Rabi model: which of two sectors lies lower

A doublet (σz = ±1, σ₊ = σ₋† = |↑⟩⟨↓|) couples to an untruncated oscillator a. In units of a's quantum,
H = a†a + σz + 0.6(a + a†)(σ₊ + σ₋).
E₁ is the lowest energy among the states that H connects to |0,↓⟩ (no quanta), and E₂ the same for |0,↑⟩. Enclose E₂ − E₁.

Bounds are rounded outwards (lower ones down, upper ones up), and pivots are rounded down. Gaps come from the printed numbers.

First sector. aσ₊ annihilates |0,↓⟩, and a†σ₊ and a†σ₋ alternately generate |0,↓⟩, |1,↑⟩, |2,↓⟩, |3,↑⟩, |4,↓⟩, …. In this chain d(n) = ⟨n|H|n⟩ and β(n) = ⟨n−1|H|n⟩², counting sites from 0.
|2j,↓⟩: d(2j) = 2j − 1, β(2j) = 0.36(2j).
|2j+1,↑⟩: d(2j+1) = (2j+1) + 1 = 2j + 2, β(2j+1) = 0.36(2j+1).
Thus d = −1, 2, 1, 4, 3, 6, 5, 8, … and β = 0, 0.36, 0.72, 1.08, 1.44, 1.8, 2.16, 2.52, ….

Second sector. aσ₋ annihilates |0,↑⟩, and a†σ₋ and a†σ₊ alternately generate |0,↑⟩, |1,↓⟩, |2,↑⟩, |3,↓⟩, |4,↑⟩, ….
|2j,↑⟩: d(2j) = 2j + 1, β(2j) = 0.36(2j).
|2j+1,↓⟩: d(2j+1) = (2j+1) − 1 = 2j, β(2j+1) = 0.36(2j+1).
Thus d = 1, 0, 3, 2, 5, 4, 7, 6, … and β = 0, 0.36, 0.72, 1.08, 1.44, 1.8, 2.16, 2.52, ….

In the first sector, ψ = (50, −11, 5, −1) has Σψ² = 2647 and Σdψ² = −2500 + 242 + 25 + 4 = −2229, and the links subtract 2(550√0.36 + 55√0.72 + 5√1.08) ≥ 763.7, so ⟨H⟩ ≤ (−2229 − 763.7)/2647 ≤ −1.13. For any weight q > 0, a link can lower the energy by at most qψ(n)² + (β/q)ψ(n−1)², by a completed square. So H ≥ diag R, with R(n) = d(n) − q(n) − β(n+1)/q(n+1) and q(0) = 0. In the second sector, q(2j) = 0.625(2j) and q(2j+1) = 0.625(2j+1) give
R(2j) = 2j + 1 − 0.625(2j) − 0.576 = 0.75j + 0.424,
R(2j+1) = 2j − 0.625(2j+1) − 0.576 = 0.75j − 1.201.
Beyond site 3, R(n) ≥ R(5) = 0.299 ≥ x = −0.489, so there the pivots of H − x, eliminated inwards by p(n) = d(n) − x − β(n+1)/p(n+1), are at least q(n). From q(4) = 2.5, rounding down:
p(3): 2.489 − 1.44/2.5 → 1.913
p(2): 3.489 − 1.08/1.913 → 2.924
p(1): 0.489 − 0.72/2.924 → 0.242
p(0): 1.489 − 0.36/0.242 → 0.001
All are positive, so E₂ ≥ −0.489 > −1.13 ≥ E₁.

Conversely, for E₂, ψ = (20, −50, 14, −6) has Σψ² = 3132 and Σdψ² = 400 + 588 + 72 = 1060, and the links subtract 2(1000√0.36 + 700√0.72 + 84√1.08) ≥ 2562.5, so ⟨H⟩ ≤ (1060 − 2562.5)/3132 ≤ −0.479. For E₁, q(2j) = 0.8(2j) and q(2j+1) = 0.8(2j+1) give
R(2j) = 2j − 1 − 0.8(2j) − 0.45 = 0.4j − 1.45,
R(2j+1) = 2j + 2 − 0.8(2j+1) − 0.45 = 0.4j + 0.75.
Beyond site 3, R(n) ≥ R(4) = −0.65 ≥ x = −1.132, and from q(4) = 3.2:
p(3): 5.132 − 1.44/3.2 → 4.682
p(2): 2.132 − 1.08/4.682 → 1.901
p(1): 3.132 − 0.72/1.901 → 2.753
p(0): 0.132 − 0.36/2.753 → 0.001
Hence 0.641 ≤ E₂ − E₁ ≤ −0.479 + 1.132 = 0.653.

With more digits, and the two gaps' sum relative to the splitting of about 0.647:
last site kept | E₁ | E₂ | both gaps/splitting | decided | time
1 | [−1.135, −1.115] | [−0.78, −0.28] | 0.80 | yes | 6 ms
2 | [−1.1331, −1.1289] | [−0.489, −0.455] | 0.059 | yes | 7 ms
3 | [−1.13082, −1.13063] | [−0.4882, −0.4797] | 0.013 | yes | 7 ms
4 | [−1.130794, −1.130775] | [−0.48346, −0.48301] | 7.2e-4 | yes | 7 ms
5 | [−1.13078576, −1.13078505] | [−0.483359, −0.483310] | 7.7e-5 | yes | 7 ms
So 0.647426 ≤ E₂ − E₁ ≤ 0.647476 from the last row, against 1 without the coupling. The last row's upper states have ⟨a†a⟩ ≈ 0.0642 and ⟨σz⟩ ≈ −0.909, against ⟨a†a⟩ ≈ 0.965 and ⟨σz⟩ ≈ −0.612 (uncertified).

With the couplings scaled by λ:
λ | E₂ − E₁
0.25 | [0.970, 0.971]
0.5 | [0.891, 0.892]
0.75 | [0.779, 0.780]
1 | [0.647, 0.648]
1.25 | [0.506, 0.507]
1.5 | [0.366, 0.367]
2 | [0.135, 0.136]